A particle in a polyiamond of 23 triangles

·· ·· ▲A ·· ▲B ▼C ▲D
▼E ▲F ▼G ▲H ▼I ·· ··
▲J ▼K ▲L ▼M ▲N ▼O ··
▼P ▲Q ▼R ▲S ▼T ▲U ▼V
·· ·· ·· ·· ·· ▼W ··

These equilateral triangles of side 1 are joined along their common edges. Bound the lowest eigenvalue λ₁ of the continuum −∇² with hard walls. Which corners limit the accuracy?

Bounds are rounded outwards (lower ones down, upper ones up), and the tabulated levels μ are rounded down. Gaps come from the printed bounds.

The area is 23√3/4, so Faber–Krahn gives λ₁ ≥ 1.824. Along the three lattice directions, chord lengths ℓ are at most (4, 4, 3) in H, M and R; (4, 3, 3) in G and L; (3, 3, 3) in F and K. Each chord costs at least π²/ℓ², |∇ψ|² is 2/3 of the three squared derivatives' sum, and no triangle, listed or not, has a smaller Σ1/ℓ² than the first, so λ₁ ≥ (2π²/3)(1/16 + 1/16 + 1/9) ≥ 1.553.

Crouzeix–Raviart functions are linear on each triangle and match only at edge midpoints. Their lowest level μ obeys μu = 16u − 4s, where s sums u over the other edges of an edge's two triangles. By Collatz–Wielandt, the largest s/u for any positive u on the 25 inner edges bounds μ from below:

edge | u | s | s/u ≤
AG | 38 | 62 + 69 = 131 | 3.448
BC | 6 | 17 + 2 = 19 | 3.167
BI | 17 | 6 + 51 = 57 | 3.353
CD | 2 | 6 | 3.000
EF | 38 | 62 + 69 = 131 | 3.448
FG | 62 | 38 + 38 + 69 + 69 = 214 | 3.452
FK | 69 | 38 + 62 + 51 + 86 = 237 | 3.435
GH | 69 | 38 + 62 + 51 + 87 = 238 | 3.450
HI | 51 | 17 + 69 + 87 = 173 | 3.393
HM | 87 | 69 + 51 + 97 + 83 = 300 | 3.449
JK | 51 | 69 + 20 + 86 = 175 | 3.432
JP | 20 | 51 + 18 = 69 | 3.450
KL | 86 | 69 + 51 + 97 + 79 = 296 | 3.442
LM | 97 | 87 + 86 + 79 + 83 = 335 | 3.454
LR | 79 | 86 + 97 + 42 + 48 = 273 | 3.456
MN | 83 | 87 + 97 + 42 + 61 = 287 | 3.458
NO | 42 | 83 + 61 = 144 | 3.429
NT | 61 | 83 + 42 + 44 + 41 = 210 | 3.443
PQ | 18 | 20 + 42 = 62 | 3.445
QR | 42 | 79 + 18 + 48 = 145 | 3.453
RS | 48 | 79 + 42 + 44 = 165 | 3.438
ST | 44 | 61 + 48 + 41 = 150 | 3.410
TU | 41 | 61 + 44 + 17 + 17 = 139 | 3.391
UV | 17 | 41 + 17 = 58 | 3.412
UW | 17 | 41 + 17 = 58 | 3.412

So μ ≥ 16 − 4×287/83 = 180/83, from MN. Liu's bound 1/λ₁ ≤ 1/μ + (0.1893h)² allows for what such functions miss on triangles of side h. With h = 1 it gives λ₁ ≥ 2.012. From above, take a continuous piecewise linear ψ with these values on the lattice with h = 1/2, where dots lie on the wall:

             ·       ·   ·   ·
           ·   ·   ·   0   0   ·
 ·   ·   ·   4   ·   1   ·   ·   ·
   ·   4   9  10   5   ·
     ·  12  17  13   ·   ·   ·
   ·  10  18  19  12   4   ·
 ·   6  14  18  16   9   ·   ·   ·
   ·   6  10  10   8   4   1   ·
     ·   ·   ·   ·   ·   1   ·
                       ·   ·
                         ·

With Σψ² = 2997 and Σψψ′ = 7345 over neighbouring pairs, λ₁ ≤ 32(8991 − 7345)/(8991 + 7345) ≤ 3.225. On finer meshes, the same two methods give:

h | edges | μ | lower | upper | gap/upper | time
1/2 | 119 | 2.6269 | 2.566 | 3.215 | 20% | 7 ms
1/4 | 514 | 2.7759 | 2.758 | 2.989 | 7.7% | 10 ms
1/8 | 2132 | 2.833 | 2.828 | 2.915 | 3.0% | 30 ms
1/16 | 8680 | 2.8554 | 2.854 | 2.888 | 1.2% | 0.3 s (also bounding λ₂ to λ₅)

The finest mesh also proves λ₂ ≥ ρ = 6.34. For a normalized trial state u of energy Λ < ρ and a field σ with div σ = −Λu, let η² = ∫|σ − ∇u|². Lehmann–Goerisch gives 1/λ₁ ≤ 1/Λ + ρη²/(Λ²(ρ − Λ)).

degree | triangles | η² | lower | upper Λ | gap/upper | time
2 | 92 | 0.060 | 2.80 | 2.914 | 3.9% | 9 ms
4 | 92 | 0.0152 | 2.852 | 2.8804 | 0.99% | 10 ms
2 | 232, graded | 0.0088 | 2.862 | 2.879 | 0.59% | 10 ms
4 | 372, graded | 7.23×10⁻⁵ | 2.87088 | 2.871022 | 0.0049% | 40 ms

At a corner of angle θ, ψ grows as r to the power 180°/θ. With degree 4 and no grading, the small triangles that touch singular corners hold these shares of η²:

corner shared by | angle | exponent | share
HIMNO | 300° | 3/5 | 53.1%
ABGHI | 300° | 3/5 | 19.1%
NOTUV | 300° | 3/5 | 15.7%
EFJK | 240° | 3/4 | 6.5%
AEFG | 240° | 3/4 | 3.5%
STUW | 240° | 3/4 | 1.7%
the other five together | – | – | 0.1%

The rest of the mesh holds 0.3%.